Band bottom of a hexagonal array of antidots with space group P3̄m1

A particle in the infinite continuum has H = −∇²/(4π²) + V. The cell is spanned by two unit vectors 120° apart and a perpendicular one of length 1. With centres in fractional coordinates, V = 0.3 in balls of radius 0.31 centred at (1/3, 2/3, 1/3) and (2/3, 1/3, 2/3); and V = 0 elsewhere. Bound its least energy E₀.

Bounds are rounded outwards (lower ones down, upper ones up), and each term in a sum's upper bound is rounded up. Percentage widths come from the printed numbers.

The balls fill f = 2×(4π/3)×0.31³/(√3/2) ≈ 0.288186 of the cell. So ⟨V⟩ ≈ 0.0864558, its variance is σ² ≈ 0.018462, and 0 ≤ E₀ ≤ 0.08646. Wave vectors are listed in the reciprocal basis, so exp(2πi G·r) is periodic for integers G = (h, j, l), and |G|² = (4/3)[h² + hj + j² + 0.75l²]. The ground state is periodic, and every wave but the constant has kinetic energy t = |G|² ≥ 1. Temple's bound is ⟨V⟩ − σ²/(1 − ⟨V⟩) ≥ 0.0662. Capping all those t at 1 lowers H to 1 + V minus the projector on the constant. So E is a lower bound if 1 + V − E is positive, with harmonic mean at least 1. At E = 0.0703 that mean is 1/(0.288186/1.2297 + 0.711814/0.9297) ≈ 1.000007.

The Fourier coefficients are V(G) = V f F S, where F = 3(sin x − x cos x)/x³ at x = 2π|G| × radius, and S is the mean of exp(−2πi G·r) over the centres. Let w sum |V(G)|² over a set of equivalent G, so that by Parseval the w total σ². Off the constant, H ≥ t, so by the Schur complement any E below 1 with Σ w/(t − E) ≤ ⟨V⟩ − E is a lower bound. Try E = 0.07753, with F and w calculated from unrounded values:

G | count | t | x | F | S | w | w/(t − 0.07753) ≤
(0, 0, 1) | 2 | 1 | 1.95 | 0.669 | −0.5 | 0.001670 | 0.001811
(1, 0, 0) | 6 | 4/3 | 2.25 | 0.577 | −0.5 | 0.003739 | 0.002978
(1, 0, 1) | 6 | 7/3 | 2.98 | 0.353 | −0.5 | 0.001398 | 0.000620
(0, 1, 1) | 6 | 7/3 | 2.98 | 0.353 | 1 | 0.005591 | 0.002479
(1, 1, 0) | 6 | 4 | 3.90 | 0.109 | 1 | 0.000536 | 0.000137
(0, 0, 2) | 2 | 4 | 3.90 | 0.109 | −0.5 | 4.47×10⁻⁵ | 0.000012
(1, 1, 1) | 12 | 5 | 4.36 | 0.021 | −0.5 | 1.01×10⁻⁵ | 0.000003
(2, 0, 0) | 6 | 16/3 | 4.50 | −0.0007 | −0.5 | 5.44×10⁻⁹ | 0.000001
(1, 0, 2) | 6 | 16/3 | 4.50 | −0.0007 | 1 | 2.18×10⁻⁸ | 0.000001
(0, 1, 2) | 6 | 16/3 | 4.50 | −0.0007 | −0.5 | 5.44×10⁻⁹ | 0.000001

The remaining 0.005473, or 30% of σ², has t ≥ 19/3 and adds at most 0.000875. The total, 0.008918, is under ⟨V⟩ − E ≥ 0.008925, so E₀ ≥ 0.07753, which beats 0.0703.

Now keep all waves below t = Λ, and write [g] for a function's matrix in them. Schur's bound subtracts ([V²] − [V]²)/(Λ − E) from [V]. Capping the kinetic energy at Λ replaces [V] by [1/(Λ + V − E)]⁻¹ − Λ + E, since a positive g is at least [1/g]⁻¹. Either way, E is a lower bound if t plus that matrix has no eigenvalue below E.

waves | Λ | Ritz (upper) | Schur | capped | width/(⟨V⟩ − E₀) | time
1 | 1 | 0.087 | 0.066 | 0.070 | 228% | 2 ms
21 | 4 | 0.0794 | 0.0779 | 0.0780 | 19% | 3 ms
59 | 19/3 | 0.07926 | 0.07843 | 0.07845 | 11% | 6 ms
145 | 12 | 0.07907 | 0.07878 | 0.07878 | 3.9% | 23 ms
405 | 25 | 0.079013 | 0.078913 | 0.078914 | 1.3% | 0.2 s
1057 | 44 | 0.078990 | 0.078949 | 0.078949 | 0.55% | 2.5 s

So 0.078949 ≤ E₀ ≤ 0.078990. The table's percentages take ⟨V⟩ − E₀ as 0.0074658. From 145 waves on, the width falls about as Λ^−1.5. The Ritz state has kinetic energy 0.0070, and 24% of its weight in the balls, which fill 29%.

Second-order perturbation theory has Σw/t ≈ 0.001670 + 0.002804 + 0.000599 + 0.002396 + 0.000134 + 0.000011 + 0.000002 + 1×10⁻⁹ + 4×10⁻⁹ + 1×10⁻⁹, plus at most 0.000865. Its energy, in [0.07797, 0.07884], is provably too low.

At other strengths:

V scaled by | ⟨V⟩ | capped, one wave | E₀ from 405 waves
−1 | −0.08646 | −0.10712 | [−0.09485, −0.09472]
0.25 | 0.02161 | 0.02049 | [0.021122, 0.021129]
1 | 0.08646 | 0.07030 | [0.078914, 0.079013]
4 | 0.34582 | 0.17038 | [0.2452, 0.2465]